Heisenberg network of six spins with a mode that stretches one bond and shortens another

With Pauli matrices X, Y, Z, and no cut-off on the quanta, whose energy is the unit,
H = h + a†a + gV(a + a†), g = 0.5,
h = 0.5(X₁X₂ + Y₁Y₂ + Z₁Z₂ + X₁X₄ + Y₁Y₄ + Z₁Z₄ + X₂X₃ + Y₂Y₃ + Z₂Z₃ + X₂X₄ + Y₂Y₄ + Z₂Z₄ + X₂X₅ + Y₂Y₅ + Z₂Z₅ + X₂X₆ + Y₂Y₆ + Z₂Z₆ + X₃X₄ + Y₃Y₄ + Z₃Z₄ + X₃X₆ + Y₃Y₆ + Z₃Z₆ + X₄X₅ + Y₄Y₅ + Z₄Z₅ + X₅X₆ + Y₅Y₆ + Z₅Z₆),
V = −X₃X₆ − Y₃Y₆ − Z₃Z₆ + X₅X₆ + Y₅Y₆ + Z₅Z₆.
Enclose the lowest energy E.

Bounds are rounded outwards (lower ones down, upper ones up). Gaps come from the printed numbers.

h has the lowest level −5.903. With |A|² = A†A, dropping |a + gV|² leaves h − 0.25V² ≥ −8.889, where
V² = 6 − 2(X₃X₅ + Y₃Y₅ + Z₃Z₅ + X₃X₆ + Y₃Y₆ + Z₃Z₆ + X₅X₆ + Y₅Y₆ + Z₅Z₆).
The bound ignores the commutators
C = [h, V] = −i(X₃Y₄Z₆ − X₃Z₄Y₆ − Y₃X₄Z₆ + Y₃Z₄X₆ + Z₃X₄Y₆ − Z₃Y₄X₆ + X₄Y₅Z₆ − X₄Z₅Y₆ − Y₄X₅Z₆ + Y₄Z₅X₆ + Z₄X₅Y₆ − Z₄Y₅X₆) + 2i(X₃Y₅Z₆ − X₃Z₅Y₆ − Y₃X₅Z₆ + Y₃Z₅X₆ + Z₃X₅Y₆ − Z₃Y₅X₆),
D = [V, C] = −4(X₃X₄ + Y₃Y₄ + Z₃Z₄ + X₄X₅ + Y₄Y₅ + Z₄Z₅) + 16(X₃X₅ + Y₃Y₅ + Z₃Z₅) − 8(X₃X₆ + Y₃Y₆ + Z₃Z₆ − X₄X₆ − Y₄Y₆ − Z₄Z₆ + X₅X₆ + Y₅Y₆ + Z₅Z₆) + 2(X₃X₄Y₅Y₆ + X₃X₄Z₅Z₆ + X₃Y₄Y₅X₆ + X₃Z₄Z₅X₆ + Y₃X₄X₅Y₆ + Y₃Y₄X₅X₆ + Y₃Y₄Z₅Z₆ + Y₃Z₄Z₅Y₆ + Z₃X₄X₅Z₆ + Z₃Y₄Y₅Z₆ + Z₃Z₄X₅X₆ + Z₃Z₄Y₅Y₆) − 4(X₃Y₄X₅Y₆ + X₃Z₄X₅Z₆ + Y₃X₄Y₅X₆ + Y₃Z₄Y₅Z₆ + Z₃X₄Z₅X₆ + Z₃Y₄Z₅Y₆),
C†C = 36 − 10(X₃X₄ + Y₃Y₄ + Z₃Z₄ + X₃X₆ + Y₃Y₆ + Z₃Z₆ + X₄X₅ + Y₄Y₅ + Z₄Z₅ + X₅X₆ + Y₅Y₆ + Z₅Z₆) − 12(X₃X₅ + Y₃Y₅ + Z₃Z₅) − 4(X₄X₆ + Y₄Y₆ + Z₄Z₆) + 20(X₃X₄X₅X₆ + Y₃Y₄Y₅Y₆ + Z₃Z₄Z₅Z₆) + 6(X₃X₄Y₅Y₆ + X₃X₄Z₅Z₆ + X₃Y₄Y₅X₆ + X₃Z₄Z₅X₆ + Y₃X₄X₅Y₆ + Y₃Y₄X₅X₆ + Y₃Y₄Z₅Z₆ + Y₃Z₄Z₅Y₆ + Z₃X₄X₅Z₆ + Z₃Y₄Y₅Z₆ + Z₃Z₄X₅X₆ + Z₃Z₄Y₅Y₆) + 8(X₃Y₄X₅Y₆ + X₃Z₄X₅Z₆ + Y₃X₄Y₅X₆ + Y₃Z₄Y₅Z₆ + Z₃X₄Z₅X₆ + Z₃Y₄Z₅Y₆).

Eigenstates have ⟨[H, Va]⟩ = ⟨(C − V)a − gV²⟩ = 0. Adding cg times this and its adjoint turns the square into |a + g(1 − c)V − gcC|², and leaves h − g²[(1 + c²)V² − c(1 − c)D + c²C†C]. Its lowest level, a lower bound on E for any c, is at least −8.318 at c = 0.03, −8.012 at 0.05, −7.713 at 0.1, −9.038 at 0.15 and −10.602 at 0.2 (near the best of eleven values tried, 30 ms in all). For c = 0.1 the operator is
h − 0.2525V² + 0.0225D − 0.0025C†C = −1.605 + 0.5(X₁X₂ + Y₁Y₂ + Z₁Z₂ + X₁X₄ + Y₁Y₄ + Z₁Z₄ + X₂X₃ + Y₂Y₃ + Z₂Z₃ + X₂X₄ + Y₂Y₄ + Z₂Z₄ + X₂X₅ + Y₂Y₅ + Z₂Z₅ + X₂X₆ + Y₂Y₆ + Z₂Z₆) + 0.435(X₃X₄ + Y₃Y₄ + Z₃Z₄ + X₄X₅ + Y₄Y₅ + Z₄Z₅) + 0.895(X₃X₅ + Y₃Y₅ + Z₃Z₅) + 0.85(X₃X₆ + Y₃Y₆ + Z₃Z₆ + X₅X₆ + Y₅Y₆ + Z₅Z₆) + 0.19(X₄X₆ + Y₄Y₆ + Z₄Z₆) − 0.05(X₃X₄X₅X₆ + Y₃Y₄Y₅Y₆ + Z₃Z₄Z₅Z₆) + 0.03(X₃X₄Y₅Y₆ + X₃X₄Z₅Z₆ + X₃Y₄Y₅X₆ + X₃Z₄Z₅X₆ + Y₃X₄X₅Y₆ + Y₃Y₄X₅X₆ + Y₃Y₄Z₅Z₆ + Y₃Z₄Z₅Y₆ + Z₃X₄X₅Z₆ + Z₃Y₄Y₅Z₆ + Z₃Z₄X₅X₆ + Z₃Z₄Y₅Y₆) − 0.11(X₃Y₄X₅Y₆ + X₃Z₄X₅Z₆ + Y₃X₄Y₅X₆ + Y₃Z₄Y₅Z₆ + Z₃X₄Z₅X₆ + Z₃Y₄Z₅Y₆).

The adiabatic bound works with the coordinate q = (a + a†)/2 instead. The zero-point energy of an oscillator of frequency κ gives a†a ≥ (1 − κ²)q² − (1 − κ)/2, and what is left can be minimized at each q. The lowest level of h + qV is concave in q, so it lies above its chords, and its slope is at most 3.5 in size. At q = 0, ±0.25, …, ±2 it is at least −5.904, −6.113, −6.634, −7.314, −8.07, −8.864, −9.68, −10.51, −11.348. With κ = 0.1 the worst piece is −4.7 − 3.32q + 0.99q² − 0.45, at q ≈ 1.677, so E ≥ −7.934. A finer and wider grid gives −7.932 at κ = 0.1, and a coherent state at q = 1.6875 gives E ≤ −7.453.

Ritz gives −6.500 with 1 quantum, −6.823 with 2, −7.253 with 4, −7.4769 with 8 and −7.4863057 with 16. From below, E ≥ x if every 64×64 pivot Fₙ = h + n − x − (n + 1)g²VFₙ₊₁⁻¹V is positive, where a completed square shows Fₙ ≥ n/2 for large n. With that and Ritz at 33 quanta, E is in [−7.4863059, −7.4863058] (0.3 s). Relative to the shift from h's level (≈ 1.58) the gaps are 89% (square), 14% (commutator) and 28% (adiabatic).

uncertified means | h | V² | D | C†C
lowest level at c = 0 | −5.90 | 11.97 | 85.54 | 163.66
at c = 0.1 | −2.56 | 12.00 | −77.96 | 146.91
Ritz state, with ⟨a†a⟩ ≈ 2.6 | −4.76 | 11.97 | 25.61 | 137.15

As g varies, with the lower bounds on the left:
g | square | commutator (c) | adiabatic (κ) | E | coherent state
0.125 | −6.090 | −5.982 (0.15) | −5.964 (0.88) | [−5.948, −5.947] | −5.903
0.25 | −6.648 | −6.220 (0.15) | −6.178 (0.5) | [−6.102, −6.101] | −5.903
0.375 | −7.581 | −6.629 (0.15) | −6.779 (0.2) | [−6.496, −6.495] | −6.324
0.5 | −8.889 | −7.713 (0.1) | −7.932 (0.1) | [−7.487, −7.486] | −7.453
0.75 | −12.632 | −11.384 (0.03) | −11.564 (0.05) | [−11.077, −11.076] | −11.071
1 | −17.878 | −16.372 (0.02) | −16.776 (0) | [−16.277, −16.276] | −16.273